Order of two Bloch levels at K in a hexagonal lattice with space group P6̄c2

A particle in the infinite continuum has H = −∇² + V, with

V = −0.1 C₁ − 0.1 C₂ − 0.1 C₃
C₁ = sin x − sin y − sin(x − y)
C₂ = cos 2z
C₃ = [sin(2x − y) − sin(x − 2y) − sin(x + y)] sin z

The coordinates are the phases bᵢ·r of the cell's reciprocal basis, so ∇² = ∂x² + ∂x∂y + ∂y² + 0.5∂z², with energies in units of ħ²b₁²/2m. Reciprocal vectors G = (h, j, l) have integer entries, and |G|² = h² + hj + j² + 0.5l².

At Bloch vectors ±k, with k = (1/3, 1/3, 0), sector A is odd under (x, y, z) → (−x + y, y, z + π) and (x, x − y, −z). Sector B is odd under (−x + y, y, z + π), (x, x − y, z + π) and (x, y, −z + π). Bound their lowest levels, E_A and E_B, and Δ = E_B − E_A.

Bounds and percentage ranges are rounded outwards (lower limits down, upper ones up), and each term in a sum's upper bound is rounded up. Percentages and bounds on Δ come from the printed numbers.

Term by term V ≥ −(0.1×3 + 0.1×1 + 0.1×3) = −0.7, and subdividing the cell proves V ≥ v = −0.36.

Sector A has symmetrized waves of kinetic energy 1/3, 5/6, 4/3, …, of which seven are needed.

function | kinetic energy t | mean square
f₁ = sin(2x/3 − y/3) − sin(x/3 − 2y/3) − sin(x/3 + y/3) | 1/3 | 3/2
f₂ = [cos(4x/3 − 2y/3) + cos(2x/3 − 4y/3) + cos(2x/3 + 2y/3)] sin z | 11/6 | 3/4
f₃ = cos(5x/3 − 4y/3) − cos(5x/3 − y/3) − cos(4x/3 − 5y/3) + cos(4x/3 + y/3) + cos(x/3 − 5y/3) − cos(x/3 + 4y/3) | 7/3 | 3
f₄ = [sin(2x/3 − y/3) − sin(x/3 − 2y/3) − sin(x/3 + y/3)] cos 2z | 7/3 | 3/4
f₅ = [cos(5x/3 − 4y/3) + cos(5x/3 − y/3) + cos(4x/3 − 5y/3) + cos(4x/3 + y/3) + cos(x/3 − 5y/3) + cos(x/3 + 4y/3)] sin z | 17/6 | 3/2
f₆ = [cos(7x/3 − 5y/3) + cos(7x/3 − 2y/3) + cos(5x/3 − 7y/3) + cos(5x/3 + 2y/3) + cos(2x/3 − 7y/3) + cos(2x/3 + 5y/3)] sin z | 29/6 | 3/2
f₇ = [cos(8x/3 − 4y/3) + cos(4x/3 − 8y/3) + cos(4x/3 + 4y/3)] sin z | 35/6 | 3/4

C₁f₁ = (1/2) f₃
C₂f₁ = f₄
C₃f₁ = (1/2) f₂ − (1/2) f₅ + (1/2) f₆ − (1/2) f₇
Vf₁ = −0.05 f₂ − 0.05 f₃ − 0.1 f₄ + 0.05 f₅ − 0.05 f₆ + 0.05 f₇

So f₁ has energy θ = 1/3, and squared couplings (after normalization) w₂ = 0.05²/2 = 0.00125, w₃ = 0.05²×2 = 0.005, w₄ = 0.1²/2 = 0.005, w₅ = 0.05² = 0.0025, w₆ = 0.05² = 0.0025 and w₇ = 0.05²/2 = 0.00125. W = V − v is nonnegative with mean 0.36 in f₁, so Cauchy–Schwarz gives W ≥ |Wf₁⟩⟨Wf₁|/⟨f₁, Wf₁⟩ (Aronszajn). This rank-one term lifts the lowest level of −∇² + v from −2/75 to at least E, for any E between that and the next level, 71/150, at which Σ w/(t + v − E) ≤ 0.36²/(E + 2/75) − 0.36. At E = 0.3243 the left side is 0.00125/(34471/30000) + 0.01/(49471/30000) + 0.0025/(64471/30000) + 0.0025/(124471/30000) + 0.00125/(154471/30000) ≤ 0.00109 + 0.00607 + 0.00117 + 0.00061 + 0.00025 = 0.00919 and the right is at least 0.00926, so E_A ≥ 0.3243. V averages 0 in f₃, so f₁ + u f₃ has energy (1/3 − 0.2 u + (14/3) u²)/(1 + 2 u²), and u = 0.025 gives E_A ≤ 0.3309.

Sector B starts at t = 5/6, 11/6, 7/3, …, of which seven are needed.

function | t | mean square
g₁ = [cos(2x/3 − y/3) + cos(x/3 − 2y/3) + cos(x/3 + y/3)] cos z | 5/6 | 3/4
g₂ = [sin(5x/3 − 4y/3) − sin(5x/3 − y/3) + sin(4x/3 − 5y/3) − sin(4x/3 + y/3) − sin(x/3 − 5y/3) + sin(x/3 + 4y/3)] cos z | 17/6 | 3/2
g₃ = [sin(4x/3 − 2y/3) − sin(2x/3 − 4y/3) − sin(2x/3 + 2y/3)] sin 2z | 10/3 | 3/4
g₄ = [sin(5x/3 − 4y/3) + sin(5x/3 − y/3) − sin(4x/3 − 5y/3) − sin(4x/3 + y/3) − sin(x/3 − 5y/3) − sin(x/3 + 4y/3)] sin 2z | 13/3 | 3/2
g₅ = [cos(2x/3 − y/3) + cos(x/3 − 2y/3) + cos(x/3 + y/3)] cos 3z | 29/6 | 3/4
g₆ = [sin(7x/3 − 5y/3) + sin(7x/3 − 2y/3) − sin(5x/3 − 7y/3) − sin(5x/3 + 2y/3) − sin(2x/3 − 7y/3) − sin(2x/3 + 5y/3)] sin 2z | 19/3 | 3/2
g₇ = [sin(8x/3 − 4y/3) − sin(4x/3 − 8y/3) − sin(4x/3 + 4y/3)] sin 2z | 22/3 | 3/4

C₁g₁ = −(1/2) g₂
C₂g₁ = (1/2) g₁ + (1/2) g₅
C₃g₁ = (1/4) g₃ + (1/4) g₄ + (1/4) g₆ + (1/4) g₇
Vg₁ = −0.05 g₁ + 0.05 g₂ − 0.025 g₃ − 0.025 g₄ − 0.05 g₅ − 0.025 g₆ − 0.025 g₇

Here θ = 5/6 − 0.05 = 47/60, and w₂ = 0.05²×2 = 0.005, w₃ = 0.025² = 0.000625, w₄ = 0.025²×2 = 0.00125, w₅ = 0.05² = 0.0025, w₆ = 0.025²×2 = 0.00125 and w₇ = 0.025² = 0.000625. Now W has mean 0.31, and E = 0.7787 lies between 71/150 and 221/150. The sum is 0.005/(50839/30000) + 0.000625/(65839/30000) + 0.00125/(95839/30000) + 0.0025/(110839/30000) + 0.00125/(155839/30000) + 0.000625/(185839/30000) ≤ 0.00296 + 0.00029 + 0.00040 + 0.00068 + 0.00025 + 0.00011 = 0.00469, against 0.31²/(9161/30000) − 0.31 ≥ 0.0047, so E_B ≥ 0.7787. V averages −0.05 in g₂, so g₁ + u g₂ has energy (47/60 + 0.2 u + (167/30) u²)/(1 + 2 u²), and u = −0.025 gives E_B ≤ 0.7809.

So far 0.4478 ≤ Δ ≤ 0.4566, which already puts A lower. Now let P project on a sector's n functions of least kinetic energy, listed above or not. Ritz's upper bound ignores the rest. Schur's lower bound keeps the couplings to them, but lowers V to −0.36 among them. Aronszajn's lowers W = V + 0.36 ≥ 0 to WP(PWP)⁻¹PW, and also bounds the second level, which Temple's inequality needs.

sector | n | Ritz (upper) | Schur | Aronszajn | Temple | (upper − best lower)/splitting | time
A | 1 | 0.3334 | 0.3241 | 0.3243 | 0.2083 | 2.0% | 6 ms
A | 3 | 0.3334 | 0.3241 | 0.3244 | 0.3008 | 2.0% | 4 ms
A | 7 | 0.3276 | 0.3256 | 0.3256 | 0.3165 | 0.44% | 5 ms
A | 17 | 0.32611 | 0.32587 | 0.32587 | 0.32387 | 0.053% | 6 ms
A | 39 | 0.32589213 | 0.32589114 | 0.32589115 | 0.32587443 | 0.00022% | 9 ms
B | 1 | 0.7834 | 0.7786 | 0.7787 | 0.7670 | 1.0% | 4 ms
B | 3 | 0.7834 | 0.7786 | 0.7787 | 0.7719 | 1.0% | 4 ms
B | 8 | 0.7803 | 0.7792 | 0.7792 | 0.7758 | 0.24% | 4 ms
B | 19 | 0.779406 | 0.779306 | 0.779306 | 0.778785 | 0.022% | 5 ms
B | 43 | 0.77931215 | 0.77931205 | 0.77931205 | 0.77931103 | 2.2×10⁻⁵% | 9 ms

Hence 0.45341992 ≤ Δ ≤ 0.45342100, and A is lower. Among all the levels at this k (uncertified), E_A is band 2 and E_B is band 5.

First-order perturbation theory gives Δ = 0.45. Second order gives 1/3 − 0.00125/1.5 − 0.01/2 − 0.0025/2.5 − 0.0025/4.5 − 0.00125/5.5 ≈ 0.3257172 for A, which is provably too low, by 0.038% to 0.039% of |Δ|. For B it gives 47/60 − 0.005/2 − 0.000625/2.5 − 0.00125/3.5 − 0.0025/4 − 0.00125/5.5 − 0.000625/6.5 ≈ 0.7792778, which is provably too low, by about 0.0076% of |Δ|.

Against E_B ≈ 0.7793121, at n = 8 the Ritz value, 0.7802303, is 0.0009182 too high and the Schur bound, 0.7792248, is 0.0000873 too low. The omitted part of the state has mean kinetic energy 5.3 and mean potential 0.03 (uncertified), where the bound assumes −0.36. Giving every omitted function the least of their kinetic energies, 29/6, makes the Schur bound 0.7790571, which multiplies its error by 2.9. Using the floor −0.7 instead makes the Schur bound 0.7791349, which multiplies its error by 2.0.